16 electrons in a three-dimensional parabolic dot

N = 16 electrons have H = Σ½(pᵢ² + rᵢ²) + ΣV(rᵢⱼ) on ℝ³, in oscillator units, with V = 0.5/r for each of 120 pair distances r. This is Hooke's atom with ω = 4 in atomic units. E is the ground-state energy.

Bounds are rounded outwards (lower ones down, upper ones up), and the constants in the tangent bound in the safe direction. Gaps come from the printed numbers.

Filling shells gives 2 × 1.5 + 6 × 2.5 + 8 × 3.5 = 46 for V = 0, of which 44.5 is internal. Keeping fractions x of the internal kinetic energy and y of the trap leaves 44.5√(xy).

Tangent: convexity in r² gives 1/r ≥ 3/(2 × 2.75) − r²/(2 × 2.75³). Over 120 pairs that uses 16 × 0.5/2.75³ ≤ 0.38468 of the trap, so E ≥ 1.5 + 44.5√0.61532 + 90/2.75, at least 69.13.

Pairs: give them 0.1 of the kinetic energy and 0.45 of the trap, as 0.2p²/16 + 0.45r²/32 + 0.5/r each. Its levels are certified to be at least 0.3107 if even and 0.3144 if odd, and the Young diagram [2⁸] allows the most even pairs, (120 − 48)/2 = 36. So E ≥ 1.5 + 44.5√(0.9 × 0.55) + 36 × 0.3107 + 84 × 0.3144 ≥ 70.40. Giving them everything, as Hall and Post do, yields 65.30.

Onsager: centre a countercharge 16 on the centre of mass, ρ = 0, filling a ball of radius 2.7. Its potential is at least 24(1 − ρ²/21.87)/2.7, and its self-energy is 153.6/2.7. Spreading each electron in a ball of radius 2.7/∛16 costs at most 0.9∛16/2.7. As field energy is positive, ΣV + 0.40644 × ½Σρᵢ² ≥ 0.5 × (85.333 − 13.439) up to rounding, so E ≥ 1.5 + 44.5√0.59356 + 35.947, at least 71.73.

From above, average the C(12, 8) determinants of least quanta at internal frequency Ω. By relative quanta q, with 1/r in units of √(Ω/2π):
q | pairs | ⟨1/r⟩ | product
0 | 721/44 | 2 | 32.773
1 | 666/11 | 4/3 | 80.727
2 | 355/22 | 7/6 | 18.826
3 | 270/11 | 1 | 24.545
4 | 105/44 | 11/12 | 2.188
The sum is 159.059, so the energy is 1.5 + 22.25(Ω + 1/Ω) + 31.728√Ω, and Ω = 0.74 gives E ≤ 75.33.

Relative to the shift 75.33 − 46, the gaps are 21% for the tangent, 17% for pairs and 12% for Onsager, so 71.73 ≤ E ≤ 75.33.

For other N:
N | free | tangent point | tangent bound | radius | Onsager | Ω | upper
8 | 18 | 2.35 | 24.15 | 2.35 | 24.41 | 0.8 | 25.82
15 | 42.5 | 2.7 | 62.92 | 2.65 | 65.10 | 0.75 | 68.42
17 | 49.5 | 2.8 | 75.50 | 2.7 | 78.56 | 0.73 | 82.45
32 | 114 | 3.2 | 198.22 | 3.1 | 211.94 | 0.66 | 220.68